Temple's inequality for a quadratic-plus-quartic potential in two dimensions

(a) A particle in two dimensions has H = −∇² + V with V = r⁴/2 + 2r² (ħ²/2m = 1). E₀ is its lowest energy. Enclose E₀ from the mean and variance of H in simple states, with a proved bound on the next level.
(b) E₀ is its lowest energy with angular momentum ℓ = 1. The rest is as in (a).
(c) E₀ is its lowest energy with angular momentum ℓ = 3. The rest is as in (a).

Bounds are rounded outwards (lower ones down, upper ones up), and energy variances are rounded up. Gaps and percentages come from the rounded numbers as printed.

(a) The ground state has no node, so work among radial states. Here ∇²ψ = ψ″ + ψ′/r, with weight r.

Let E₁ be the next level in this sector. The harmonic potential V₀ = 4r² has levels eₙ = 2(4n + 2). Since
  V − V₀ + 2 = r⁴/2 − 2r² + 2 = (1/2)(r² − 2)² ≥ 0
min–max gives E₁ ≥ 12 − 2 = 10.

If E₁ ≥ ρ, then (H − E₀)(H − ρ) ≥ 0, so a state of mean energy η < ρ and variance σ² gives Temple's bounds η − σ²/(ρ − η) ≤ E₀ ≤ η. Take ρ = 10.

For ψ = φ = e^(−7r²/8), (H − 7/2)ψ = (r⁴/2 − 17r²/16)φ. Averaging over the normalized φ², ⟨rⁿ⁺²⟩/⟨rⁿ⟩ = 2(n + 2)/7, so ⟨r²⟩ = 4/7, ⟨r⁴⟩ = 32/49, ⟨r⁶⟩ = 384/343 and ⟨r⁸⟩ = 6144/2401. Then
  (ψ, (H − 7/2)ψ) = ⟨r⁴/2 − 17r²/16⟩ = 16/49 − 17/28 = −55/196
  ‖(H − 7/2)ψ‖² = ⟨r⁸/4 − 17r⁶/16 + 289r⁴/256⟩ = 1536/2401 − 408/343 + 289/392 = 3601/19208
so η = 7/2 − 55/196 = 631/196 and σ² = 3601/19208 − (55/196)² < 0.109. Thus E₀ ≥ 631/196 − 0.109/(10 − 631/196) > 3.2033.

So 3.2033 ≤ E₀ ≤ 3.2194, a gap of 0.50% of the zero-point energy. Numerically (uncertified) E₀ ≈ 3.21300. On the same scale the lower bound misses it by 0.30%, and the upper by 0.20%. By Eckart's inequality this state has a squared overlap of at least (ρ − η)/(ρ − E₀) ≥ (1329/196)/(10 − 3.2033) ≥ 0.9976 with the true one.

(b) Writing ψ = re^(iθ)f(r) makes f a radial function in 4 dimensions, with ∇²f = f″ + 3f′/r and weight r³.

The harmonic potential V₀ = 4r² has levels eₙ = 2(4n + 4). Since
  V − V₀ + 2 = r⁴/2 − 2r² + 2 = (1/2)(r² − 2)² ≥ 0
min–max gives E₁ ≥ 16 − 2 = 14.

Take ρ = 14.

For f = φ = e^(−15r²/16), (H − 15/2)f = (r⁴/2 − 97r²/64)φ. Averaging over the normalized φ², ⟨rⁿ⁺²⟩/⟨rⁿ⟩ = 4(n + 4)/15, so ⟨r²⟩ = 16/15, ⟨r⁴⟩ = 128/75, ⟨r⁶⟩ = 4096/1125 and ⟨r⁸⟩ = 32768/3375. Then
  (f, (H − 15/2)f) = ⟨r⁴/2 − 97r²/64⟩ = 64/75 − 97/60 = −229/300
  ‖(H − 15/2)f‖² = ⟨r⁸/4 − 97r⁶/64 + 9409r⁴/4096⟩ = 8192/3375 − 6208/1125 + 9409/2400 = 89581/108000
so η = 15/2 − 229/300 = 2021/300 and σ² = 89581/108000 − (229/300)² < 0.247. Thus E₀ ≥ 2021/300 − 0.247/(14 − 2021/300) > 6.702.

So 6.702 ≤ E₀ ≤ 6.737, a gap of 0.52% of the height above the bottom of the well. Numerically (uncertified) E₀ ≈ 6.7231. On the same scale the lower bound misses it by 0.31%, and the upper by 0.21%. By Eckart's inequality this state has a squared overlap of at least (ρ − η)/(ρ − E₀) ≥ (2179/300)/(14 − 6.702) ≥ 0.9952 with the true one.

(c) Writing ψ = r³e^(3iθ)f(r) makes f a radial function in 8 dimensions, with ∇²f = f″ + 7f′/r and weight r⁷.

The harmonic potential V₀ = 4r² has levels eₙ = 2(4n + 8). Since
  V − V₀ + 2 = r⁴/2 − 2r² + 2 = (1/2)(r² − 2)² ≥ 0
min–max gives E₁ ≥ 24 − 2 = 22.

Take ρ = 22.

For f = (1 + 5r²/12)φ with φ = e^(−5r²/4), (H − 14)f = (5r⁶/24 − 61r⁴/48 + 29r²/12 − 2/3)φ. Averaging over the normalized φ², ⟨rⁿ⁺²⟩/⟨rⁿ⟩ = (n + 8)/5, so ⟨r²⟩ = 8/5, ⟨r⁴⟩ = 16/5, ⟨r⁶⟩ = 192/25, ⟨r⁸⟩ = 2688/125, ⟨r¹⁰⟩ = 43008/625 and ⟨r¹²⟩ = 774144/3125. Then
  ‖f‖² = ⟨25r⁴/144 + 5r²/6 + 1⟩ = 5/9 + 4/3 + 1 = 26/9
  (f, (H − 14)f) = ⟨25r⁸/288 − 185r⁶/576 − 19r⁴/72 + 77r²/36 − 2/3⟩ = 28/15 − 37/15 − 38/45 + 154/45 − 2/3 = 59/45
  ‖(H − 14)f‖² = ⟨25r¹²/576 − 305r¹⁰/576 + 6041r⁸/2304 − 1849r⁶/288 + 1085r⁴/144 − 29r²/9 + 4/9⟩ = 1344/125 − 13664/375 + 42287/750 − 3698/75 + 217/9 − 232/45 + 4/9 = 593/750
so η = 14 + (59/45)/(26/9) = 1879/130 and σ² = (593/750)/(26/9) − (59/130)² < 0.0678. Thus E₀ ≥ 1879/130 − 0.0678/(22 − 1879/130) > 14.4448.

So 14.4448 ≤ E₀ ≤ 14.4539, a gap of 0.063% of the height above the bottom of the well. Numerically (uncertified) E₀ ≈ 14.45068. On the same scale the lower bound misses it by 0.041%, and the upper by 0.022%. By Eckart's inequality this state has a squared overlap of at least (ρ − η)/(ρ − E₀) ≥ (981/130)/(22 − 14.4448) ≥ 0.9988 with the true one.